Frustrating spins 1/2 and 1 on a centred wheel with 10 spokes

Sites 1…10 have spin s = 1/2; site 11 has spin s = 1. H = Σ J Sᵢ·Sⱼ over 20 bonds:
J = 3 on 1–11, 3–11, 5–11, 7–11, 9–11
J = 1 on 1–2, 1–10, 2–3, 3–4, 4–5, 5–6, 6–7, 7–8, 8–9, 9–10
J = x on 2–11, 4–11, 6–11, 8–11, 10–11
As x rises from 0, bound the first point x* at which the ground state's total spin changes.

Bounds are rounded outwards (lower ones down, upper ones up), and the intercepts and slopes of the states' lines are rounded up. Percentages come from the printed bounds.

Write H = A + xB. For x ≤ 0, Lieb–Mattis applies to the sublattices {1,3,5,7,9} and {2,4,6,8,10,11}, of spins 5×1/2 = 5/2 and 5×1/2 + 1 = 7/2, so S = 1. Let E be the lowest energy with S = 1, and F that of the other 6 sectors. Certified diagonalization (<0.1 s) gives, at x = 0:
S | multiplets | energy ≥ | slope ⟨B⟩ ≤
0 | 90 | −13.049 | 1.401
1 | 207 | −13.827 | 2.165
2 | 200 | −12.588 | 1.637
3 | 119 | −10.799 | 0.712
4 | 45 | −8.528 | −0.841
The 2 sectors left out have energy ≥ −0.840.

Split B into solvable pieces, with S(…) summing spins:
  S₁₁·S(2,4,6,8,10) ≥ −1×(5/2 + 1) = −3.5
So B ≥ −3.5. By Weyl, F ≥ −13.049 − 3.5x while E's state at x = 0 gives E ≤ −13.826 + 2.165x, so x* ≥ 0.777/5.665 ≥ 0.137.

E and F are concave, so they lie above their chords and below their states' lines ⟨A⟩ + x⟨B⟩. The spin holds while one of E's lines is under F's chords, and has changed once one of F's lines is under E's chords. A coarse scan first finds the spin changed at x = 1.5, so start there.
x = 1.5: E ≥ −11.254 with line −12.462 + 0.806x, and F ≥ −11.43 (S = 2) with line −10.859 − 0.379x.
  −13.826 + 2.165x minus F's chord is −0.777 at 0 and 0.8515 at 1.5, so x* ≥ 1.5×0.777/1.6285 ≥ 0.71.
  −10.859 − 0.379x minus E's chord is 2.968 at 0 and −0.1735 at 1.5, so x* ≤ 1.5×2.968/3.1415 ≤ 1.42.
x = 1: E ≥ −11.877 with line −13.479 + 1.604x, and F ≥ −11.675 (S = 0) with line −13.013 + 1.34x.
  [0, 1] is safe: at worst, at 1, −11.875 < −11.675.
  −13.479 + 1.604x minus F's chord is −0.2 at 1 and 0.357 at 1.5, so x* ≥ 1 + 0.5×0.2/0.557 ≥ 1.17.
  −10.859 − 0.379x minus E's chord is 0.639 at 1 and −0.1735 at 1.5, so x* ≤ 1 + 0.5×0.639/0.8125 ≤ 1.40.
x = 1.3: E ≥ −11.454 with line −12.991 + 1.183x, and F ≥ −11.387 (S = 2) with line −11.327 − 0.045x.
  [1, 1.3] is safe: at worst, at 1.3, −11.453 < −11.387.
  −12.991 + 1.183x minus F's chord is −0.0661 at 1.3 and 0.2135 at 1.5, so x* ≥ 1.3 + 0.2×0.0661/0.2796 ≥ 1.347.
  −11.327 − 0.045x minus E's chord is 0.0685 at 1.3 and −0.1405 at 1.5, so x* ≤ 1.3 + 0.2×0.0685/0.209 ≤ 1.366.
x = 1.37: E ≥ −11.3752 with line −12.8238 + 1.0575x, and F ≥ −11.3938 (S = 2) with line −11.1674 − 0.1651x.
  −12.8238 + 1.0575x minus F's chord is −0.06205 at 1.3 and 0.018775 at 1.37, so x* ≥ 1.3 + 0.07×0.06205/0.080825 ≥ 1.3537.
  −11.1674 − 0.1651x minus E's chord is 0.07197 at 1.3 and −0.018387 at 1.37, so x* ≤ 1.3 + 0.07×0.07197/0.090357 ≤ 1.3558.

So 1.3537 ≤ x* ≤ 1.3558. The width is 0.16% of the lower end, and Weyl's bound reached 10% of that end. To first order in x, S = 0 would cross at (−13.049 + 13.827)/(2.165 − 1.401) ≈ 1.02. Classical spins start to cant near 0.750. Further diagonalization finds a ground state with S = 2 at x = 1.36 and 1.5; S = 4 at x = 2, 3, 5 and 10.